Five impenetrable particles of unequal masses

Point particles of masses 4, 3, 1, 6 and 6 keep that order in a hard box of length 1. H = −Σ(1/mᵢ)∂ᵢ², and ψ vanishes at every contact, so this is a billiard in a 5-simplex. Bound its ground energy E, in units of π².

Bounds are rounded outwards (lower ones down, upper ones up). Percentages come from the printed bounds.

Equal masses m are free fermions with E = 55/m, and adding mass lowers E, so 55/6 ≤ E ≤ 55.

Let s₀, …, s₅ be the gaps. Their product φ is positive, and its local energy Hφ/φ, whose minimum is a lower bound (Barta), is 1/(2s₀s₁) + 2/(3s₁s₂) + 2/(s₂s₃) + 1/(3s₃s₄) + 1/(3s₄s₅). Apply AM–GM with the weights (5, 3, 8, 2, 5)/23. The resulting monomial is least at s = (5, 8, 11, 10, 7, 5)/46, so π²E ≥ 8×23³/(5¹⁰·7⁷·8¹⁶·9³·10¹⁰·11¹¹·12²·20⁵·30⁵)^(1/23), or E ≥ 11.20.

Dropping the kinetic energy of every (k + 1)-th particle turns it into a wall that may stand anywhere. A block between walls costs e/length², and by Hölder the blocks together cost at least (Σ∛e)³. Unequal blocks are triangles and tetrahedra, certified by finite elements. Their e and all cube roots are rounded down.

k | frozen particles | blocks' masses and e | cost
1 | 1, 3, 5 | (3) 1/3; (6) 1/6 | (0.693 + 0.550)³ ≥ 1.920
1 | 2, 4 | (4) 1/4; (1) 1; (6) 1/6 | (0.629 + 1 + 0.550)³ ≥ 10.34
2 | 1, 4 | (3, 1) 3.111; (6) 1/6 | (1.459 + 0.550)³ ≥ 8.108
2 | 2, 5 | (4) 1/4; (1, 6) 2.475 | (0.629 + 1.352)³ ≥ 7.774
2 | 3 | (4, 3) 1.450; (6, 6) 5/6 | (1.131 + 0.941)³ ≥ 8.895
3 | 1, 5 | (3, 1, 6) 5.925 | (1.809)³ ≥ 5.919
3 | 2 | (4) 1/4; (1, 6, 6) 5.220 | (0.629 + 1.734)³ ≥ 13.19
3 | 3 | (4, 3) 1.450; (6, 6) 5/6 | (1.131 + 0.941)³ ≥ 8.895
3 | 4 | (4, 3, 1) 6.752; (6) 1/6 | (1.890 + 0.550)³ ≥ 14.52

Each particle moves in k of its k + 1 rows, so E ≥ 1.920 + 10.34 ≥ 12.26, E ≥ (8.108 + 7.774 + 8.895)/2 ≥ 12.38 and E ≥ (5.919 + 13.19 + 8.895 + 14.52)/3 ≥ 14.17. From above, try Πsᵃ, with a power a for each gap.

gap | adjacent Σ1/m | a | Σ(1/m)/(2a − 1) | mean s
s₀ | 1/4 | 5/4 | 1/6 | 3.5/24 = 0.146
s₁ | 1/4 + 1/3 = 7/12 | 3/2 | 7/24 | 4/24 = 0.167
s₂ | 1/3 + 1 = 4/3 | 2 | 4/9 | 5/24 = 0.208
s₃ | 1 + 1/6 = 7/6 | 2 | 7/18 | 5/24 = 0.208
s₄ | 1/6 + 1/6 = 1/3 | 5/4 | 2/9 | 3.5/24 = 0.146
s₅ | 1/6 | 1 | 1/6 | 3/24 = 0.125

With Σ(2a + 1) = 24 and the fourth column's sum, Dirichlet's integral gives π²E ≤ 23×22×(121/72)/4. A polynomial factor improves on it:

degree | terms | E ≤ | excess over 14.52 | time
0 | 1 | 21.54 | 48% | 5 ms
1 | 6 | 21.11 | 45% | 5 ms
2 | 21 | 19.55 | 35% | 5 ms
3 | 56 | 19.03 | 31% | 9 ms

So 14.52 ≤ E ≤ 19.03, where the lower bound is the cost of freezing particle 4, since each row is a bound by itself. The last trial state has the mean gaps (0.130, 0.172, 0.225, 0.217, 0.142, 0.114).